A two-dimensional donor with Rashba coupling, in an in-plane Zeeman field

In effective atomic units, H = ½p² + 2(σ_xp_y − σ_yp_x) − 0.1σ_x − 1/r, with Pauli matrices σ. Enclose E, the lowest level with even parity under x → −x combined with σ_x, in the 2D continuum.

Bounds, including intermediate ones, are rounded outwards (lower ones down, upper ones up). Gaps and percentages come from the printed numbers.

Without the attraction, H₀ has the lowest band ½p² − √((2p_y − 0.1)² + (2p_x)²). At its minimum the spin lies along the field, and the energy is E₀ = −2²/2 − 0.1 = −2.1. Below, a label (m, spin) stands for its normalized projection on the mirror sector, so that m = 0 with ↑ has the spinor (|↑⟩ + |↓⟩)/√2.

Absorbing the coupling into a matrix gauge field costs at most (4 + 4)/2, so the diamagnetic inequality gives E ≥ −2 − 4 − 0.1 = −6.1. Giving 0.245p² to the attraction puts its lowest level in this sector, n = 1/2, at −2/0.49. Then the band of H₀ − 0.245p² starts at −2²/1.02 − 0.1 ≥ −4.022. Together, E ≥ −8.104. From above, the trial function e^(−λr) with n, m, spin = 1/2, 0, ↑ has ⟨H⟩ = 0.5λ² − 2λ − 0.1, and λ = 2 gives E ≤ −2.1.

To prove E ≥ ε, show that H − ε has no negative eigenvalue. For a share t of the kinetic energy, write H − ε = [t(p² + λ²)/2 − 1/r] + W. The bracket is diagonal in the Sturmians, which are Coulomb functions with the common exponent λ and ⟨1/r⟩ = 1. Its entries are tλn − 1, with n = radial nodes + |m| + ½, so only the first few are negative. If W ≥ 0, then W ≥ WP(PWP)⁻¹PW for any projector P (Aronszajn), and with P on a few Sturmians that leaves a finite matrix. For one function φ, with w = ⟨s, Wφ⟩ on each Sturmian s, the determinant changes sign, so that one negative eigenvalue is lifted, if ⟨φ, Wφ⟩ + Σw²/(tλn − 1) < 0. Sturmians left out of a table have w = 0.

Take t = 0.38, λ = 3.5 and ε = −5.68. Then the band of H₀ − 0.19p² starts at −2²/1.24 − 0.1 ≥ −3.32581. That is at least ε + tλ²/2 = −3.3525, so W ≥ 0. For the single Sturmian φ with n, m, spin = 1/2, 0, ↑,
  Wφ = [1.085/r − 0.445 + 2(σ_xp_y − σ_yp_x) − 0.1σ_x]φ.
The table has each operator's element between s and φ at λ = 1. By scaling, w is their sum with the weights −0.445/3.5 ≈ −0.127143, 2 and −0.1/3.5 ≈ −0.0285714, plus 1.085 for s = φ.
s (n, m, spin) | overlap | σ_xp_y − σ_yp_x | σ_x | w | tλn − 1 | w²/(tλn − 1)
1/2, 0, ↑ | 1/2 | 0 | 1/2 | 1.0071 | −0.335 | −3.0276
3/2, 0, ↑ | −1/2 | 0 | −1/2 | 0.077857 | 0.995 | 0.00609
3/2, 1, ↓ | 0 | √2/2 | 0 | 1.4142 | 0.995 | 2.0100
The last column and ⟨φ, Wφ⟩ = 1.0071 add up to −0.0044 < 0. That lifts the bracket's only negative entry, so E ≥ −5.68.

A mixture φ = Σ c·s does better, at t = 0.28, λ = 4 and ε = −5.16. Then the band of H₀ − 0.14p² starts at −2²/1.44 − 0.1 = −259/90. That covers ε + tλ²/2 = −2.92. With ⟨X⟩ for ⟨s, Xφ⟩ at λ = 4,
  w = ⟨s, Wφ⟩ = 2.88·n·c − 2.84⟨1⟩ + 2⟨σ_xp_y − σ_yp_x⟩ − 0.1⟨σ_x⟩.
s (n, m, spin) | c | ⟨1⟩ | ⟨σ_xp_y − σ_yp_x⟩ | ⟨σ_x⟩ | w | tλn − 1 | w²/(tλn − 1)
1/2, 0, ↑ | 20 | 2.7500 | −4.9497 | 2.7500 | 10.816 | −0.44 | −265.88
3/2, 0, ↑ | −2 | −3.0000 | 1.2247 | −3.0000 | 2.6294 | 0.68 | 10.167
3/2, 1, ↑ | 0 | 0 | 0 | −2.8415 | 0.28415 | 0.68 | 0.119
3/2, 1, ↓ | −7 | −2.84151 | 14.8492 | 0 | 7.5283 | 0.68 | 83.346
5/2, 0, ↑ | −1 | −0.12500 | 4.9497 | −0.12500 | 3.0669 | 1.8 | 5.2255
5/2, 1, ↑ | 0 | 0 | 0 | 2.1405 | −0.21405 | 1.8 | 0.0255
5/2, 1, ↓ | 1 | 2.14054 | −2.44949 | 0 | −3.7781 | 1.8 | 7.9300
7/2, 0, ↑ | 0 | 0.37500 | −1.2247 | 0.37500 | −3.5519 | 2.92 | 4.3205
7/2, 1, ↑ | 0 | 0 | 0 | −0.35355 | 0.035355 | 2.92 | 4.28e-4
7/2, 1, ↓ | 0 | −0.35355 | −1.7321 | 0 | −2.4601 | 2.92 | 2.0726
Here Σ cw = 151.5 and the last column sums to −152.7. Their total is negative, so E ≥ −5.16.

Now P takes all Sturmians with n ≤ N. The upper bound is Rayleigh–Ritz's in the same shells, with its own λ, and both are checked in interval arithmetic.
N | functions | λ | t | lower | upper | gap/binding | seconds, given λ
1/2 | 1 | 3.5 | 0.38 | −5.68 | −2.1 | 1.2 | 0.009
3/2 | 4 | 3 | 0.4 | −5.24 | −4.86 | 0.13 | 0.009
5/2 | 9 | 3 | 0.389 | −5.127 | −5.059 | 0.023 | 0.01
9/2 | 25 | 3 | 0.387 | −5.10726 | −5.1057 | 5.2e-4 | 0.01
13/2 | 49 | 3 | 0.387 | −5.1068151 | −5.106785 | 1.0e-5 | 0.02
19/2 | 100 | 3 | 0.38 | −5.106806014 | −5.106805929 | 2.8e-8 | 0.02
The binding energy obeys 3.006805929 ≤ E₀ − E ≤ 3.006806014, and relative gaps use its lower end. The earlier lower bounds fall short of the best upper one by 33% (diamagnetic inequality), 99.7% (shared kinetic energy), 19% (one-function projection) and 1.8% (mixture).

Perturbation theory from −2 adds −0.1 at first order, and −4 (|m| = 1) at second order. Its total, −6.100, is below the best lower bound by 33% of the binding energy.

Keeping only the lowest angular momenta, at N = 9/2 and the same λ, with t searched afresh:
max abs(m) | its weight in ψ at N = 19/2 (uncertified) | lower | upper
0 | 0.6704 | −5.60 | −2.0
1 | 0.3294 | −5.10735 | −5.1053
2 | 1.0e-4 | −5.10726 | −5.1057
3 | 2.3e-8 | −5.10726 | −5.1057

The best Ritz function's moments (uncertified), with the first trial's in brackets, are ⟨1/r⟩ ≈ 4.76 (4.00), ⟨r⟩ ≈ 0.396 (0.500), ⟨σ_xp_y − σ_yp_x⟩ ≈ −2.66 (0) and ⟨σ_x⟩ ≈ 0.688 (1.00).

Varying a factor on the coupling:
factor | E₀ | binding at least | at most
0.3 | −0.28 | 2.1508 | 2.1509
0.7 | −1.08 | 2.6138 | 2.6140
1 | −2.1 | 3.0068 | 3.0069
1.4 | −4.02 | 3.5232 | 3.5233

The sector's lowest level of H + gσ_x is concave in g, and its slope is the mean ⟨σ_x⟩. So the chords between lower bounds at ±g and E ≤ −5.106805929 enclose that mean.
g | lower at g | lower at −g | mean ≥ | ≤
0.03 | −5.086261143 | −5.127535790 | 0.6848 | 0.6910
0.003 | −5.104743115 | −5.108870761 | 0.68760 | 0.68828
0.0003 | −5.106599641 | −5.107012405 | 0.68762 | 0.68826